Temple's bound for an excited level of He₂H₇¹⁰⁺ as a piece of the square lattice

Nuclei 1–9, of charges 1, 2, 1, 1, 1, 1, 1, 2, 1, are fixed in the xy plane at (0,0), (0,1), (1,1), (2,1), (2,2), (2,3), (3,3), (4,3) and (4,4), in units of 0.6. An electron in ℝ³, at distances r₁, …, r₉ from them, has H = −½Δ − 1/r₁ − 2/r₂ − 1/r₃ − … − 1/r₇ − 2/r₈ − 1/r₉ in atomic units. We enclose the lowest level E that transforms like z under C₂h, about the centroid, from a trial function's mean ⟨H⟩ and variance σ².

Bounds are rounded outwards (lower ones down, upper ones up), and gaps come from the printed numbers. Each basis's ⟨H⟩ and Eckart's numerator are rounded up, and ρ and Eckart's denominator down.

The point group C₂h makes the sites within {1,9}, {2,8}, {3,7} and {4,6} equivalent. The distances, which the sums use unrounded, are
site | to 1,9 | to 2,8 | to 3,7 | to 4,6 | to 5 | others' charge/distance, summed
1 | 3.39 | 0.6, 3 | 0.849, 2.55 | 1.34, 2.16 | 1.70 | 7.66
2 | 0.6, 3 | 2.68 | 0.6, 2.16 | 1.2, 1.70 | 1.34 | 7.04
3 | 0.849, 2.55 | 0.6, 2.16 | 1.70 | 0.6, 1.34 | 0.849 | 10.0
4 | 1.34, 2.16 | 1.2, 1.70 | 0.6, 1.34 | 1.2 | 0.6 | 8.96
5 | 1.70 (×2) | 1.34 (×2) | 0.849 (×2) | 0.6 (×2) | – | 9.85

All trial functions below have E's symmetry. If ρ is at most the next level of that symmetry, then ⟨(H−E)(H−ρ)⟩ ≥ 0, so E ≥ ⟨H⟩ − σ²/(ρ − ⟨H⟩) once ⟨H⟩ < ρ. Birman–Schwinger with N Sturmian shells on each of the 9 sites and a bounded tail certifies these floors under the first three such levels:
N | lowest | second | third | time
2 | −8.58 | −7.82 | −7.11 | 30 ms
4 | −6.24 | −4.76 | −3.89 | 30 ms
6 | −6.02 | −4.14 | −3.55 | 60 ms
8 | −6.00 | −4.03 | −3.50 | 0.1 s
12 | −5.989 | −3.994 | −3.478 | 2.3 s
So take ρ = −4.

Now give each site Gaussians with exponents 0.05×2.5ʲ, j = 0–16 for p, 0–7 for d and 2–5 for f, and keep their combinations of that symmetry; the interval integrals take 32 s. Temple uses the Ritz vector, and Lehmann's bound is Temple's maximized over the basis, which grows in j or in angular momentum, whichever gives the smaller σ². The split is the percentage of σ² within 0.05 of a site, from 0.05 to 0.5, and beyond 0.5 (uncertified).
basis | size | ⟨H⟩ | σ² ≤ | split | Temple | Lehmann | its gap/(−E)
p, j≤4 | 25 | −5.9784 | 0.184 | 1/72/27 | −6.072 | −6.061 | 1.4%
p, j≤6 | 35 | −5.9854 | 0.0312 | 4/53/43 | −6.002 | −6.001 | 0.26%
pd, j≤6 | 91 | −5.98714 | 0.0127 | 11/68/21 | −5.9936 | −5.9932 | 0.10%
pd, j≤8 | 109 | −5.98718 | 0.00420 | 9/31/60 | −5.9893 | −5.9890 | 0.030%
pdf, j≤8 | 169 | −5.987363 | 0.000938 | 53/34/13 | −5.98784 | −5.98780 | 0.0073%
pdf, j≤11 | 184 | −5.9873642 | 0.000240 | 4/43/53 | −5.987485 | −5.987464 | 0.0017%
pdf, j≤16 | 209 | −5.9873642 | 0.000232 | 1/44/55 | −5.987481 | −5.987458 | 0.0016%
In the last row Temple's bound is 0.000232/1.99 ≈ 0.00012 under ⟨H⟩, and beats the Sturmian floor −5.989.

Raising the top exponent from 76 to 1192 divides σ² by 3.9 and lifts Temple's bound by 0.00036, while the unrounded ⟨H⟩ moves by 6×10⁻⁷.

Leaving out some of the 209 functions moves the two unrounded bounds as follows:
left out | ⟨H⟩ rises by | Lehmann falls by
j>8 | 6.0×10⁻⁷ | 0.00034
exponents up to 0.125 | 3.7×10⁻⁶ | 1.7×10⁻⁵
d | 4.7×10⁻⁵ | 0.00081
f | 0.00018 | 0.0011
those on {1,9} | 5.1×10⁻⁵ | 0.00061
those on {2,8} | 0.00043 | 0.0032
those on {3,7} | 0.00040 | 0.0089
those on {4,6} | 0.00021 | 0.0046
those on {5} | 0.00032 | 0.0051

The second level's floor from N = 2, −7.82, is under E itself and can't serve as ρ. With ρ = −4.76 from N = 4, Temple's last gap would be 0.00019 in place of 0.00012. Lehmann's method with two levels under ρ = −3.48 gives E ≥ −5.987438. Its floor for the second level of this symmetry, with the second Ritz value, puts that level in [−3.98893, −3.98858], which is [1.99843, 1.99886] above E. By Eckart's inequality, at most (⟨H⟩ − E)/(ρ − E) ≤ 7.4×10⁻⁵/1.98 ≤ 3.8×10⁻⁵ of the last Ritz vector's squared norm lies outside the true state. Altogether −5.987438 ≤ E ≤ −5.9873642.